A ground-state bootstrap for a spin-½ chain with XXZ, X and Z terms

Each site n ∈ ℤ has a spin ½, with Pauli matrices Xₙ, Yₙ, Zₙ, and

H = Σₙ [−XₙXₙ₊₁Zₙ₊₂ − 0.75 (Xₙ + Zₙ)].

Without a trial state, bound ⟨ZₙZₙ₊₂⟩ and the energy per site, e, in every translation-invariant ground state.

Bounds are rounded outwards (lower ones down, upper ones up). Widths and percentages come from the printed bounds.

A ground state is stationary and no local operator A can lower its energy, so ⟨[H, A]⟩ = 0 and ⟨A†[H, A]⟩ ≥ 0. Here

[H, Xₙ] = 2i(−0.75Yₙ − Xₙ₋₂Xₙ₋₁Yₙ),
[H, Yₙ] = 2i(0.75Xₙ − 0.75Zₙ + Xₙ₋₂Xₙ₋₁Xₙ − Xₙ₋₁ZₙZₙ₊₁ − ZₙXₙ₊₁Zₙ₊₂),
[H, Zₙ] = 2i(0.75Yₙ + Xₙ₋₁YₙZₙ₊₁ + YₙXₙ₊₁Zₙ₊₂).

A semidefinite program over locally translation-invariant density matrices on four spins gives only ⟨ZₙZₙ₊₂⟩ ≥ −1. Each line adds one equation, or the real part of one inequality, rescaled and with its strings translated to the origin. It was picked for its gain and brevity, from up to 12 violated ones tried at that step. Its value at the previous optimum and the program's new bound follow.
- A = Y₁Y₂ + 2Z₁X₂ + 2iZ₁Y₂: ⟨27X₁ + 21Z₁ − 6X₁X₂ − 18X₁Z₂ + 20X₁X₂Z₃ − 8X₁X₂X₃Z₄⟩ ≥ 18 (was 0.00), and now ⟨ZₙZₙ₊₂⟩ ≥ −0.727.
- A = Y₁: ⟨3X₁ − 3Z₁ + 4X₁X₂X₃ − 4X₁Z₂Z₃ − 4Z₁X₂Z₃⟩ = 0 (was 5.33), and now ⟨ZₙZₙ₊₂⟩ ≥ −0.655.
- A = X₁ + iY₁ − Z₁: ⟨9X₁ + 9Z₁ − 8X₁X₂ − 8X₁Z₂ − 8X₁Z₃ + 4X₁X₂X₃ + 24X₁X₂Z₃ + 4X₁Z₂Z₃ + 4Z₁X₂Z₃⟩ ≥ 12 (was 4.32), and now ⟨ZₙZₙ₊₂⟩ ≥ −0.545.
- A = Y₁X₂: ⟨3X₁X₂ − 3Y₁Y₂ − 3Z₁X₂ − 4Z₁Z₃ + 4X₁X₂X₃X₄⟩ = 0 (was 2.56), and now ⟨ZₙZₙ₊₂⟩ ≥ −0.501.

Starting afresh from ⟨ZₙZₙ₊₂⟩ ≤ 1:
- A = Y₁X₂ + 2iZ₁X₂ − 2Z₁Y₂: ⟨51X₁ + 42Z₁ − 52X₁Z₂ + 40X₁X₂Z₃⟩ ≥ 36 (was 0.00), and still ⟨ZₙZₙ₊₂⟩ ≤ 1.
- A = Z₁Y₂: ⟨3Y₁Y₂ + 3Z₁X₂ − 3Z₁Z₂ − 4Z₁Z₂X₃Z₄⟩ = 0 (was −2.58), and now ⟨ZₙZₙ₊₂⟩ ≤ 0.891.
- A = Y₁ + 2iZ₁X₂ − Z₁Y₂: ⟨9X₁ + 2Z₁ + 3X₁X₂ − 15X₁Z₂ + 3Y₁Y₂ + 4Z₁Z₂ − 4X₁X₃ + 32X₁X₂Z₃ + 4X₁X₂Y₃Y₄ − 4X₁Z₂X₃Z₄⟩ ≥ 12 (was 3.68), and now ⟨ZₙZₙ₊₂⟩ ≤ 0.841.
- A = Y₁Z₂ + Z₁Y₂ + 2iZ₁Z₂: ⟨24X₁ + 3Z₁ − 12X₁X₂ − 8X₁Z₂ − 8X₁Z₃ + 24X₁X₂Z₃ + 4X₁X₃Z₄ − 8X₁X₂X₃Z₄⟩ ≥ 12 (was 4.58), and now ⟨ZₙZₙ₊₂⟩ ≤ 0.770.

Starting afresh from e ≤ 1.501:
- A = 2Y₁Y₂ + iY₁Z₂ + iZ₁Y₂: ⟨24X₁ + 15Z₁ − 12X₁X₂ − 14X₁Z₂ − 6Z₁X₂ + 24X₁X₂Z₃ + 4X₁X₃Z₄ − 8X₁X₂X₃Z₄ − 8X₁X₂Z₃X₄⟩ ≥ 12 (was −62.36), and now e ≤ 0.264.
- A = 2X₂ + 2iY₂ + iX₁Y₂: ⟨13X₁ − 30Z₁ + 20X₁X₂ − 28X₁Z₂ − 16X₁Z₃ − 80X₁X₂Z₃ − 16X₁X₂X₃Z₄⟩ ≤ −24 (was 73.29), and now e ≤ 0.025.
- A = Z₁X₂ + iZ₁Y₂: ⟨9X₁ + 6Z₁ − 6X₁Z₂ + 8X₁X₂Z₃⟩ ≥ 6 (was −1.04), and now e ≤ −0.341.

The state may be averaged over complex conjugation and over the Pauli strings that commute with H, which settles many equations. With the remaining ones that fit the window (for single strings A within it), and the inequalities of all A on k adjacent spins, the bounds are as follows. Widths are those of e, relative to the estimate |e| ≈ 1.46934 from the trial state below.

spins | k | equations | ⟨ZₙZₙ₊₂⟩ | e | width / |e| | time
3 | 1 | 1 | −0.888 to 0.976 | −1.549 to 0.044 | 108% | 0.06 s
4 | 2 | 8 | −0.005 to 0.397 | −1.501 to −1.237 | 18% | 0.2 s
5 | 3 | 36 | 0.271 to 0.320 | −1.4702 to −1.445 | 1.7% | 2 s
6 | 3 | 153 | 0.294 to 0.311 | −1.4702 to −1.4629 | 0.50% | 37 s

A matrix-product state of bond dimension 16 has ⟨ZₙZₙ₊₂⟩ = 0.3018 and proves e ≤ −1.46934. On five spins:

conditions | ⟨ZₙZₙ₊₂⟩
equations only | −0.714 to 0.690
equations, k = 1 | −0.486 to 0.474
equations, k = 2 | 0.219 to 0.327
equations, k = 3 | 0.271 to 0.320
e ≤ −1.46934 only | 0.216 to 0.352
equations, k = 3, e ≤ −1.46934 | 0.292 to 0.305

The interval from commutators, of width 0.049, is 2.8 times narrower than the one from the trial energy, of width 0.136. On five spins positivity alone gives e ≥ −1.4734, and commutators raise that to −1.4702, closing about 79% of its gap to −1.46934. Without a trial state, the best bounds are 0.294 ≤ ⟨ZₙZₙ₊₂⟩ ≤ 0.311 and −1.4702 ≤ e ≤ −1.4629. They come from the first table's row for six spins. The programs' certificates are not printed.